Sharing out the kinetic energy in H₅⁴⁺ as a pentagon

Nuclei 1–5, each of charge 1, are fixed in order around a regular pentagon of side 4 about the origin of the xy plane, with 1 on the x axis. An electron in ℝ³, at distances r₁, …, r₅ from them, has H = −½Δ − 1/r₁ − … − 1/r₅ in atomic units. How well do fragments of fewer than 5 nuclei bound its ground energy E from below?

Bounds are rounded outwards (lower ones down, upper ones up). Gaps, and the percentages of them closed, come from the printed bounds.

The point group D₅h makes all 5 sites equivalent. The distances are
site | to 1 | to 2 | to 3 | to 4 | to 5
1 | 0 | 4 | 6.47 | 6.47 | 4

If H is an average of Hamiltonians with charges on fewer sites, E is at least the average of their ground energies, since H's ground state is a trial state for each of these fragments. If each fragment's weight is shared among its images under D₅h, it's enough to match the total charge 5 on {1–5}. Single atoms do best with charge 5 each, which gives E ≥ −12.5. For more sites, a search with linear programs picks weights, and charges in steps of 0.5. Pairs are certified in spheroidal coordinates, larger fragments by Birman–Schwinger.

With nearest-neighbour pairs:
−½Δ − 2.5/r₁ − 2.5/r₂ (sites 4 apart) ≥ −3.754, weight 1
Its images average to H, so E ≥ −3.754.

With all pairs:
−½Δ − 2.5/r₁ − 2.5/r₃ (sites 6.47 apart) ≥ −3.512, weight 1
Its images average to H, so E ≥ −3.512.

With triples:
−½Δ − 1.5/r₁ − 1.5/r₂ − 1.5/r₄ (sites 4, 6.47, 6.47 apart) ≥ −1.773, weight 2/3
−½Δ − 2/r₁ − 2/r₂ − 2/r₄ ≥ −2.859, weight 1/3
The charges add up: (2/3)(4.5) + (1/3)(6) = 5 on {1–5}. So E ≥ −(2/3)(1.773) − (1/3)(2.859) ≥ −2.135.

With quadruples:
−½Δ − 1/r₁ − 1/r₂ − 1/r₃ − 1/r₄ (sites 4, 6.47, 6.47, 4, 6.47, 4 apart) ≥ −1.222, weight 1/2
−½Δ − 1.5/r₁ − 1.5/r₂ − 1.5/r₃ − 1.5/r₄ ≥ −2.160, weight 1/2
The charges add up: (1/2)(4) + (1/2)(6) = 5 on {1–5}. So E ≥ −(1/2)(1.222) − (1/2)(2.160) ≥ −1.691.

All 5 nuclei together, with 20 Sturmian shells each, give −1.4219 ≤ E ≤ −1.4180 in 1.4 s. Gaps are measured from −1.4180.
fragments | site sets tried | lower | gap/(−E) | previous gap closed | added time
atoms | 1 | −12.5 | 782% | – | –
nearest-neighbour pairs | 1 | −3.754 | 165% | 79% | 40 ms
all pairs | 2 | −3.512 | 148% | 10% | 50 ms
triples | 2 | −2.135 | 51% | 66% | 7.7 s
quadruples | 1 | −1.691 | 19% | 62% | 7.3 s

By weight, the chosen pairs are 6.47 apart, against 5.24 over all 10 pairs. Searching again without one pair and its equivalents takes −3.512 to −3.754 for {1,3}. The pair bound lets each fragment choose its own state, with these uncertified moments:
state | ⟨−½Δ⟩ | ⟨1/r⟩ at 1–5
{1,3}, charges 2.5, 2.5 | 3.12 | 1.33
all 5 | 0.34 | 0.352
On average they pay 3.12 of kinetic energy for 6.63 of attraction, where the real state pays 0.34 for 1.8.

The nuclei repel by at least 2.022, so the −2.135 from triples, unlike the atoms' bound, puts this geometry above −0.5, the energy of hydrogen and 4 distant bare nuclei.